Umbrella motion of formyl bromide

Let x measure the pyramidal distortion at C in formyl bromide (SMILES O=CBr), as mass-weighted distance from planarity along a relaxed path, in units of 0.65 √u Å. In cm⁻¹, on the whole line,

H = −39.9 d²/dx² + V, V = 5229x² − 475x⁴ + 48x⁶.

V was fitted to CCSD(T)/def2-TZVPP energies for |x| ≤ 1.4 (rms error 0.5 cm⁻¹); the rounded numbers define H. Bound the lowest even and odd levels, E₀ and E₁, and their difference δ. All claims are about this model, not about experiment.

Bounds, including derived ones and any figure marked "at most", are rounded outwards (lower ones down, upper ones up). Widths, ratios and the percentage come from the printed numbers.

V has a single minimum, at x = 0, with harmonic quantum 913.5. A tangent to V as a function of x² is an oscillator that lies under it:

V ≈ −0.2 + 4053.91x² + (0.008 + 48x²)(x² − 4.948)².

Dropping the last term gives E₀ ≥ 401.9, from −0.20 + √(39.9·4053.91). That falls short of the best upper bound below by 11% of the zero-point energy, 454.1. The tangent at x² = 4.948 gives E₁ ≥ 1206.3, from −0.20 + 3√(39.9·4053.91).

Bazley and Fox keep part of what was dropped: R² ≥ RPR for any projector P. For that take

V = −6295.25 + 5138x² + (149 + 48x²)(x² − 6.5)².

Its oscillator has states |n⟩ at −6295.25 + 452.776(2n + 1), and R = x² − 6.5 has ⟨n|R|n⟩ = 0.04406(2n + 1) − 6.5 and ⟨n + 2|R|n⟩ = 0.04406√((n + 1)(n + 2)). The rest of V is 149R² + 48(xR)². With P on the first N states of a given parity (in the last square, on x times those), only finitely many levels move. For N = 1, R|0⟩ = −6.456|0⟩ + 0.06231|2⟩ and xR|1⟩ = −1.337|0⟩ − 1.851|2⟩ + 0.04531|4⟩, so the even block is

[453.5, 58.8, −2.9; 58.8, −3866.3, −4.0; −2.9, −4.0, −2220.2],

with lowest eigenvalue at least −3868; the first unmoved even level is −409.2. The smaller of the two bounds E₀, and is still below the tangent bound. Upper ends in the table are Ritz values in the same N + 2 states.

N | E₀ | E₁ | δ | width/final δ | time
1 | [−3868, 455] | [−2971, 1357] | [−3426, 5225] | 9.6 | 10 ms
2 | [−1919, 455] | [−1030, 1357] | [−1485, 3276] | 5.3 | 7 ms
3 | [6, 455] | [889, 1357] | [434, 1351] | 1.0 | 9 ms
4 | [454.07369923, 454.07369997] | [1356.8527285, 1356.8527336] | [902.77902, 902.77904] | 2.2×10⁻⁸ | 10 ms
5 | [454.073699959, 454.073699963] | [1356.85273349, 1356.85273352] | [902.77903, 902.77904] | 1.1×10⁻⁸ | 9 ms

The two brackets separate at N = 3. At N = 2 the lower bound on E₀ is off by at most 2400 and the upper one by at most 0.93. The last row also gives E₂ in [2248.9775, 2248.9776] and E₃ in [3130.6326, 3130.6328]. So the fundamental of formyl bromide is 0.9883 times the harmonic one, and the next spacing, in [892.12476, 892.12487], is provably smaller than δ.

With the same V and other masses, and R chosen afresh for each:

change | kinetic coefficient | N | E₀ | δ | lower end/902.77903
D for H throughout | 28.8 | 5 | [386.118, 386.119] | [768.35, 768.36] | 0.851
T for H throughout | 24.8 | 5 | [358.431, 358.432] | [713.51, 713.52] | 0.790

Gaps and ratios use the printed bounds unless stated. Intermediate decimals and uncertified values are each rounded from full precision. The final bounds are the row N = 5, and the worked block is the row N = 1.